A lower bound worked in full for BeSiH₂ with Si–H at 2.4 Å, (4e, 4o)

The model geometry is Cs, with these bond lengths in Å: Be–Si 1.99; each Si–H 1.66. Angles: H1–Si–H2 75°, H1–Si–Be 50°. From there Si–H1 and Si–H2 are set to 2.4 Å, the pieces moving rigidly. H is the Coulomb Hamiltonian of 4 electrons in the 4 natural orbitals of a ¹A′ CASSCF/cc-pVDZ solution, with 8 inner orbitals (7 a′, 1 a″) kept full.

Orbitals (Cs labels; main atomic weights):
1 (a′): σ(Si–H); H 1s 55%, Si 3p 24%
2 (a″): σ(Si–H); H 1s 67%, Si 3p 20%
3 (a′): σ*(Si–H); H 1s 42%, Si 3p 31%
4 (a″): mixed; Si 3p 40%, H 1s 32%

With E_pq = Σ_σ a†_pσ a_qσ, and leaving out the constant energy of the nuclei and inner orbitals, H = Σ h_pq E_pq + ½ Σ (pq|rs)(E_pq E_rs − δ_qr E_ps). The integrals below, rounded to whole millihartrees (mEh), define this finite model, whose lower bounds say nothing about the continuum. Those not related to them by permutation symmetry are zero.
h₁₁ = −1247, h₂₂ = −1251, h₃₃ = −949, h₄₄ = −900, h₁₃ = −45, h₂₄ = 67
(11|11) = 324, (22|22) = 335, (33|33) = 354, (44|44) = 328, (11|22) = 321, (11|33) = 330, (11|44) = 306, (22|33) = 331, (22|44) = 320, (33|44) = 326
(12|12) = 103, (13|13) = 68, (14|14) = 53, (23|23) = 69, (24|24) = 72, (34|34) = 94
(11|13) = 28, (11|24) = −43, (12|14) = −63, (12|23) = 72, (12|34) = −92, (13|22) = 45, (13|24) = −60, (13|33) = 37, (13|44) = 37, (14|23) = −59, (14|34) = 64, (22|24) = −44, (23|34) = −74, (24|33) = −52, (24|44) = −30

Enclose its lowest singlet energy E by a trial state and a certificate short enough to check.

Energy bounds are rounded outwards (lower ones down, upper ones up), and floors on eigenvalues and the certificate's constant are rounded down. Gaps come from the printed energies.

The determinant Φ with occupations |2200⟩ has E₀ = 2h₁₁ + 2h₂₂ + (11|11) + (22|22) + 4(11|22) − 2(12|12) = −3259. These orthogonal functions have its spin:
E₄₂²Φ/2, with coupling to Φ (24|24) = 72, lies −2h₂₂ + 2h₄₄ − (22|22) + (44|44) − 4(11|22) + 4(11|44) + 2(12|12) − 2(14|14) = 735 above it
E₃₂E₄₁Φ, with squared norm 4 and coupling to Φ −2(13|24) + 4(14|23) = −116
E₃₁²Φ/2, with coupling to Φ (13|13) = 68
E₃₂²Φ/2, with coupling to Φ (23|23) = 69
E₄₁²Φ/2, with coupling to Φ (14|14) = 53
On Φ and these, H − E₀ has the lower triangle [0; 72, 735; −116, 304, 3198; 68, 0, 304, 734; 69, 94, −52, 103, 729; 53, 103, −52, 94, 0, 756]. The coefficients 1, −0.1, 0.05, −0.1, −0.06, −0.04 give E ≤ −3259 − 27.221/1.0352 ≤ −3285.29. Full CI, which is numerically exact, gives E ≤ −3304.266, so the correlation energy E₀ − E is 45.266 mEh.

On 4 electrons, H is a sum over pairs of K = (h + h′)/3 + v, where h and h′ act on the pair's two electrons and v is their repulsion. A singlet has on average 3 singlet and 3 triplet pairs. Each costs at least K's lowest eigenvalue for its spin (the D condition). The normalized pair 11 has 2×(−1247)/3 + 324 = −507.3, and 12 has (−1247 − 1251)/3 + 321 ± 103. Here are K's blocks, as rounded lower triangles, each with a floor on its eigenvalues that was proved by exact elimination.
Singlet 11, 13, 22, 24, 33, 44: [−507.3; 18.4, −334.0; 103.0, 101.8, −499.0; −89.1, −151.0, −30.6, −325.0; 68.0, 31.1, 69.0, −104.7, −278.7; 53.0, 90.5, 72.0, −10.8, 94.0, −272.0] ≥ −640.7
Singlet 12, 14, 23, 34: [−408.7; −83.7, −356.7; 102.0, −152.0, −333.3; −119.0, 86.0, −103.7, −196.3] ≥ −499.7
Triplet 12, 14, 23, 34: [−614.7; 42.3, −462.7; 42.0, −32.0, −471.3; −1.0, −42.0, −44.3, −384.3] ≥ −642.2
Triplet 13, 24: [−470.0; −33.0, −469.0] ≥ −502.6
So E ≥ −3×640.7 − 3×642.2 = −3848.7, a gap of 1203% of the correlation energy.

Holes give the Q condition. The full shell has the Fock elements F₁₁ = −1247 + 324 + 2×321 − 103 + 2×330 − 68 + 2×306 − 53 = 767, F₂₂ = −1251 + 335 + 2×321 − 103 + 2×331 − 69 + 2×320 − 72 = 784, F₃₃ = −949 + 354 + 2×330 − 68 + 2×331 − 69 + 2×326 − 94 = 1148, F₄₄ = −900 + 328 + 2×306 − 53 + 2×320 − 72 + 2×326 − 94 = 1113, F₁₃ = 48 and F₂₄ = −60, and the energy tr(h + F) = −535. Its 4 holes have −F for h and the same repulsion, and form 3 singlet and 3 triplet pairs.
Singlet 11, 13, 22, 24, 33, 44: [−187.3; 17.0, −240.3; 103.0, 101.8, −187.7; −89.1, −151.0, −33.9, −240.3; 68.0, 29.7, 69.0, −104.7, −411.3; 53.0, 90.5, 72.0, −14.1, 94.0, −414.0] ≥ −546.8
Singlet 12, 14, 23, 34: [−93.0; −86.0, −267.7; 101.0, −152.0, −244.0; −119.0, 85.0, −106.0, −333.7] ≥ −416.0
Triplet 12, 14, 23, 34: [−299.0; 40.0, −373.7; 43.0, −32.0, −382.0; −1.0, −43.0, −42.0, −521.7] ≥ −550.1
Triplet 13, 24: [−376.3; −33.0, −384.3] ≥ −413.6
So E ≥ −535 − 3×546.8 − 3×550.1 = −3825.7, a gap of 1152%.

Subtracting squares first does better. Let γ_pq = ⟨E_pq⟩ and Γ_pq,rs = Σ_στ ⟨a†_pσ a†_qτ a_sτ a_rσ⟩ = Γ_qp,sr = Γ_rs,pq in a real state, so that ⟨H⟩ = Σ h_pq γ_pq + ½ Σ (pr|qs) Γ_pq,rs. ‖B‖² is ⟨B†B⟩ summed over any spin components, P†_pq = a†_p↑a†_q↓ + a†_q↑a†_p↓ (one term if p = q), and σ_pq = a†_p σ a_q with Pauli's matrices.
s₁ = ‖P†₁₂ + 0.52P†₂₃ − 0.49P†₁₄ − 0.2P†₃₄‖² = 3.101 − 1.2401γ₁₁ − 1.2704γ₂₂ − 0.3104γ₃₃ − 0.2801γ₄₄ − 1.236γ₁₃ + 1.188γ₂₄ + Γ₁₂,₁₂ + Γ₁₂,₂₁ + 0.2401Γ₁₄,₁₄ + 0.2401Γ₁₄,₄₁ + 0.2704Γ₂₃,₂₃ + 0.2704Γ₂₃,₃₂ + 0.04Γ₃₄,₃₄ + 0.04Γ₃₄,₄₃ − 0.98Γ₁₂,₁₄ + 1.04Γ₁₂,₂₃ + 1.04Γ₁₂,₃₂ − 0.4Γ₁₂,₃₄ − 0.98Γ₁₂,₄₁ − 0.4Γ₁₂,₄₃ − 0.5096Γ₁₄,₂₃ − 0.5096Γ₁₄,₃₂ + 0.196Γ₁₄,₃₄ + 0.196Γ₁₄,₄₃ − 0.208Γ₂₃,₃₄ − 0.208Γ₂₃,₄₃
s₂ = ‖P†₂₂ + 0.8P†₁₁ + 0.19P†₃₃ + 0.17P†₄₄‖² = 1.705 − 0.64γ₁₁ − γ₂₂ − 0.0361γ₃₃ − 0.0289γ₄₄ + 0.32Γ₁₁,₁₁ + 0.5Γ₂₂,₂₂ + 0.01805Γ₃₃,₃₃ + 0.01445Γ₄₄,₄₄ + 0.8Γ₁₁,₂₂ + 0.152Γ₁₁,₃₃ + 0.136Γ₁₁,₄₄ + 0.19Γ₂₂,₃₃ + 0.17Γ₂₂,₄₄ + 0.0323Γ₃₃,₄₄
s₃ = ‖P†₁₃ + 0.93P†₂₂ − 0.73P†₂₄ + 0.13P†₄₄‖² = 3.9476 − γ₁₁ − 1.3978γ₂₂ − γ₃₃ − 0.5498γ₄₄ + 1.5476γ₂₄ + Γ₁₃,₁₃ + Γ₁₃,₃₁ + 0.43245Γ₂₂,₂₂ + 0.5329Γ₂₄,₂₄ + 0.5329Γ₂₄,₄₂ + 0.00845Γ₄₄,₄₄ + 1.86Γ₁₃,₂₂ − 1.46Γ₁₃,₂₄ − 1.46Γ₁₃,₄₂ + 0.26Γ₁₃,₄₄ − 1.3578Γ₂₂,₂₄ + 0.1209Γ₂₂,₄₄ − 0.1898Γ₂₄,₄₄
s₄ = ‖P†₁₁ − 0.92P†₂₄ + 0.8P†₁₃ + 0.16P†₃₃‖² = 3.9984 − 1.64γ₁₁ − 0.8464γ₂₂ − 0.6656γ₃₃ − 0.8464γ₄₄ − 1.856γ₁₃ + 0.5Γ₁₁,₁₁ + 0.64Γ₁₃,₁₃ + 0.64Γ₁₃,₃₁ + 0.8464Γ₂₄,₂₄ + 0.8464Γ₂₄,₄₂ + 0.0128Γ₃₃,₃₃ + 1.6Γ₁₁,₁₃ − 1.84Γ₁₁,₂₄ + 0.16Γ₁₁,₃₃ − 1.472Γ₁₃,₂₄ + 0.256Γ₁₃,₃₃ − 1.472Γ₁₃,₄₂ − 0.2944Γ₂₄,₃₃
s₅ = ‖σ₂₂ + 0.31σ₂₄‖² = 3γ₂₂ + 0.2883γ₄₄ + 1.86γ₂₄ − 3Γ₂₂,₂₂ − 0.1922Γ₂₄,₂₄ − 0.0961Γ₂₄,₄₂ − 1.86Γ₂₂,₂₄
s₆ = ‖σ₃₄ − 0.87σ₁₂ + 0.83σ₄₃ − 0.67σ₂₁‖² = 1.3467γ₁₁ + 2.2707γ₂₂ + 2.0667γ₃₃ + 3γ₄₄ − 2.4116Γ₁₂,₁₂ − 1.2058Γ₁₂,₂₁ − 3.3778Γ₃₄,₃₄ − 1.6889Γ₃₄,₄₃ − 3.4974Γ₁₁,₂₂ + 2.7842Γ₁₃,₂₄ + 5.5684Γ₁₃,₄₂ + 2.8522Γ₁₄,₂₃ + 5.7044Γ₁₄,₃₂ − 4.98Γ₃₃,₄₄
s₇ = ‖P†₁₄ + 0.86P†₁₂ − 0.76P†₂₃ − 0.14P†₃₄‖² = 4.6736 − 1.7396γ₁₁ − 1.3172γ₂₂ − 0.5972γ₃₃ − 1.0196γ₄₄ + 1.5872γ₁₃ − 1.9328γ₂₄ + 0.7396Γ₁₂,₁₂ + 0.7396Γ₁₂,₂₁ + Γ₁₄,₁₄ + Γ₁₄,₄₁ + 0.5776Γ₂₃,₂₃ + 0.5776Γ₂₃,₃₂ + 0.0196Γ₃₄,₃₄ + 0.0196Γ₃₄,₄₃ + 1.72Γ₁₂,₁₄ − 1.3072Γ₁₂,₂₃ − 1.3072Γ₁₂,₃₂ − 0.2408Γ₁₂,₃₄ + 1.72Γ₁₂,₄₁ − 0.2408Γ₁₂,₄₃ − 1.52Γ₁₄,₂₃ − 1.52Γ₁₄,₃₂ − 0.28Γ₁₄,₃₄ − 0.28Γ₁₄,₄₃ + 0.2128Γ₂₃,₃₄ + 0.2128Γ₂₃,₄₃
s₈ = ‖E₂₄ − 0.18E₃₁‖² = 0.0324γ₁₁ + γ₄₄ + 0.0324Γ₁₃,₃₁ + Γ₂₄,₄₂ − 0.36Γ₁₂,₃₄
s₉ = ‖P†₂₃ + 0.85P†₁₄ − 0.1P†₁₂ + 0.01P†₃₄‖² = 3.4652 − 0.7325γ₁₁ − 1.01γ₂₂ − 1.0001γ₃₃ − 0.7226γ₄₄ + 0.183γ₁₃ + 0.15γ₂₄ + 0.01Γ₁₂,₁₂ + 0.01Γ₁₂,₂₁ + 0.7225Γ₁₄,₁₄ + 0.7225Γ₁₄,₄₁ + Γ₂₃,₂₃ + Γ₂₃,₃₂ + 0.0001Γ₃₄,₃₄ + 0.0001Γ₃₄,₄₃ − 0.17Γ₁₂,₁₄ − 0.2Γ₁₂,₂₃ − 0.2Γ₁₂,₃₂ − 0.002Γ₁₂,₃₄ − 0.17Γ₁₂,₄₁ − 0.002Γ₁₂,₄₃ + 1.7Γ₁₄,₂₃ + 1.7Γ₁₄,₃₂ + 0.017Γ₁₄,₃₄ + 0.017Γ₁₄,₄₃ + 0.02Γ₂₃,₃₄ + 0.02Γ₂₃,₄₃

In ⟨H⟩ − 145.3s₁ − 182.3s₂ − 65s₃ − 56s₄ − 9.2s₅ − 14s₆ − 20s₇ − 4.4s₈ − 3s₉, these coefficients change:
constant: −3.101×145.3 − 1.705×182.3 − 3.9476×65 − 3.9984×56 − 4.6736×20 − 3.4652×3 ≥ −1345.77
γ₁₁: −1247 + 1.2401×145.3 + 0.64×182.3 + 65 + 1.64×56 − 1.3467×14 + 1.7396×20 − 0.0324×4.4 + 0.7325×3 ≈ −775.31
γ₂₂: −1251 + 1.2704×145.3 + 182.3 + 1.3978×65 + 0.8464×56 − 3×9.2 − 2.2707×14 + 1.3172×20 + 1.01×3 ≈ −775.87
γ₃₃: −949 + 0.3104×145.3 + 0.0361×182.3 + 65 + 0.6656×56 − 2.0667×14 + 0.5972×20 + 1.0001×3 ≈ −809.03
γ₄₄: −900 + 0.2801×145.3 + 0.0289×182.3 + 0.5498×65 + 0.8464×56 − 0.2883×9.2 − 3×14 + 1.0196×20 − 4.4 + 0.7226×3 ≈ −797.39
γ₁₃: −90 + 1.236×145.3 + 1.856×56 − 1.5872×20 − 0.183×3 ≈ 161.23
γ₂₄: 134 − 1.188×145.3 − 1.5476×65 − 1.86×9.2 + 1.9328×20 − 0.15×3 ≈ −118.12
Γ₁₁,₁₁: 162 − 0.32×182.3 − 0.5×56 ≈ 75.66
Γ₁₂,₁₂: 321 − 145.3 + 2.4116×14 − 0.7396×20 − 0.01×3 ≈ 194.64
Γ₁₂,₂₁: 103 − 145.3 + 1.2058×14 − 0.7396×20 − 0.01×3 ≈ −40.24
Γ₁₃,₁₃: 330 − 65 − 0.64×56 = 229.16
Γ₁₃,₃₁: 68 − 65 − 0.64×56 − 0.0324×4.4 ≈ −32.98
Γ₁₄,₁₄: 306 − 0.2401×145.3 − 20 − 0.7225×3 ≈ 248.95
Γ₁₄,₄₁: 53 − 0.2401×145.3 − 20 − 0.7225×3 ≈ −4.05
Γ₂₂,₂₂: 167.5 − 0.5×182.3 − 0.43245×65 + 3×9.2 ≈ 75.84
Γ₂₃,₂₃: 331 − 0.2704×145.3 − 0.5776×20 − 3 ≈ 277.16
Γ₂₃,₃₂: 69 − 0.2704×145.3 − 0.5776×20 − 3 ≈ 15.16
Γ₂₄,₂₄: 320 − 0.5329×65 − 0.8464×56 + 0.1922×9.2 ≈ 239.73
Γ₂₄,₄₂: 72 − 0.5329×65 − 0.8464×56 + 0.0961×9.2 − 4.4 ≈ −13.55
Γ₃₃,₃₃: 177 − 0.01805×182.3 − 0.0128×56 ≈ 172.99
Γ₃₄,₃₄: 326 − 0.04×145.3 + 3.3778×14 − 0.0196×20 − 0.0001×3 ≈ 367.08
Γ₃₄,₄₃: 94 − 0.04×145.3 + 1.6889×14 − 0.0196×20 − 0.0001×3 ≈ 111.44
Γ₄₄,₄₄: 164 − 0.01445×182.3 − 0.00845×65 ≈ 160.82
Γ₁₁,₁₃: 56 − 1.6×56 = −33.6
Γ₁₁,₂₂: 103 − 0.8×182.3 + 3.4974×14 ≈ 6.12
Γ₁₁,₂₄: −126 + 1.84×56 = −22.96
Γ₁₁,₃₃: 68 − 0.152×182.3 − 0.16×56 ≈ 31.33
Γ₁₁,₄₄: 53 − 0.136×182.3 ≈ 28.21
Γ₁₂,₁₄: −86 + 0.98×145.3 − 1.72×20 + 0.17×3 ≈ 22.5
Γ₁₂,₂₃: 144 − 1.04×145.3 + 1.3072×20 + 0.2×3 ≈ 19.63
Γ₁₂,₃₂: 90 − 1.04×145.3 + 1.3072×20 + 0.2×3 ≈ −34.37
Γ₁₂,₃₄: −120 + 0.4×145.3 + 0.2408×20 + 0.36×4.4 + 0.002×3 ≈ −55.47
Γ₁₂,₄₁: −126 + 0.98×145.3 − 1.72×20 + 0.17×3 ≈ −17.5
Γ₁₂,₄₃: −118 + 0.4×145.3 + 0.2408×20 + 0.002×3 ≈ −55.06
Γ₁₃,₂₂: 144 − 1.86×65 = 23.1
Γ₁₃,₂₄: −184 + 1.46×65 + 1.472×56 − 2.7842×14 ≈ −45.65
Γ₁₃,₃₃: 74 − 0.256×56 ≈ 59.66
Γ₁₃,₄₂: −118 + 1.46×65 + 1.472×56 − 5.5684×14 ≈ −18.63
Γ₁₃,₄₄: 128 − 0.26×65 = 111.1
Γ₁₄,₂₃: −184 + 0.5096×145.3 − 2.8522×14 + 1.52×20 − 1.7×3 ≈ −124.59
Γ₁₄,₃₂: −120 + 0.5096×145.3 − 5.7044×14 + 1.52×20 − 1.7×3 ≈ −100.52
Γ₁₄,₃₄: 74 − 0.196×145.3 + 0.28×20 − 0.017×3 ≈ 51.07
Γ₁₄,₄₃: 128 − 0.196×145.3 + 0.28×20 − 0.017×3 ≈ 105.07
Γ₂₂,₂₄: −88 + 1.3578×65 + 1.86×9.2 ≈ 17.37
Γ₂₂,₃₃: 69 − 0.19×182.3 ≈ 34.36
Γ₂₂,₄₄: 72 − 0.17×182.3 − 0.1209×65 ≈ 33.15
Γ₂₃,₃₄: −148 + 0.208×145.3 − 0.2128×20 − 0.02×3 ≈ −122.09
Γ₂₃,₄₃: −104 + 0.208×145.3 − 0.2128×20 − 0.02×3 ≈ −78.09
Γ₂₄,₃₃: −148 + 0.2944×56 ≈ −131.51
Γ₂₄,₄₄: −60 + 0.1898×65 ≈ −47.66
Γ₃₃,₄₄: 94 − 0.0323×182.3 + 4.98×14 ≈ 157.83
Sharing each, unrounded, among its equal moments gives new integrals, and a new K.
Singlet 11, 13, 22, 24, 33, 44: [−365.54; 14.24, −331.94; 6.12, 16.33, −365.57; −16.24, −32.14, −15.56, −298.24; 31.33, 80.19, 34.36, −92.99, −193.37; 28.21, 78.56, 33.15, −61.54, 157.83, −209.96] ≥ −372.53
Singlet 12, 14, 23, 34: [−362.66; −17.18, −279.34; 19.50, −112.55, −235.98; −55.27, 104.94, −119.78, −56.95] ≥ −372.40
Triplet 12, 14, 23, 34: [−282.18; 0.31, −271.23; 0.13, −12.03, −266.30; −0.21, −0.13, −2.31, −279.83] ≥ −282.33
Triplet 13, 24: [−265.97; −13.51, −271.14] ≥ −282.32
So E ≥ −1345.77 − 3×372.53 − 3×282.33 = −3310.35, a gap of 13%, and with the short trial state −3310.35 ≤ E ≤ −3285.29.

What each square buys, with the weights optimized afresh each time:
square | E ≥ with those up to it | E ≥ with all but it
s₁ | −3560 | −3601
s₂ | −3436.6 | −3494.0
s₃ | −3382.8 | −3386.0
s₄ | −3346.5 | −3365.3
s₅ | −3334.3 | −3342.8
s₆ | −3327.3 | −3333.9
s₇ | −3309.2 | −3327.3
s₈ | −3308.7 | −3309.2
s₉ | −3308.6 | −3308.7

A semidefinite program over all squares of aa, a†a† and a†a (DQG) certifies −3304.604 (a gap of 0.75%, in 0.03 s). Adding T1 and T2′, the sums of two squares of cubic operators whose three-electron terms cancel, gives −3304.267 (exact but for rounding).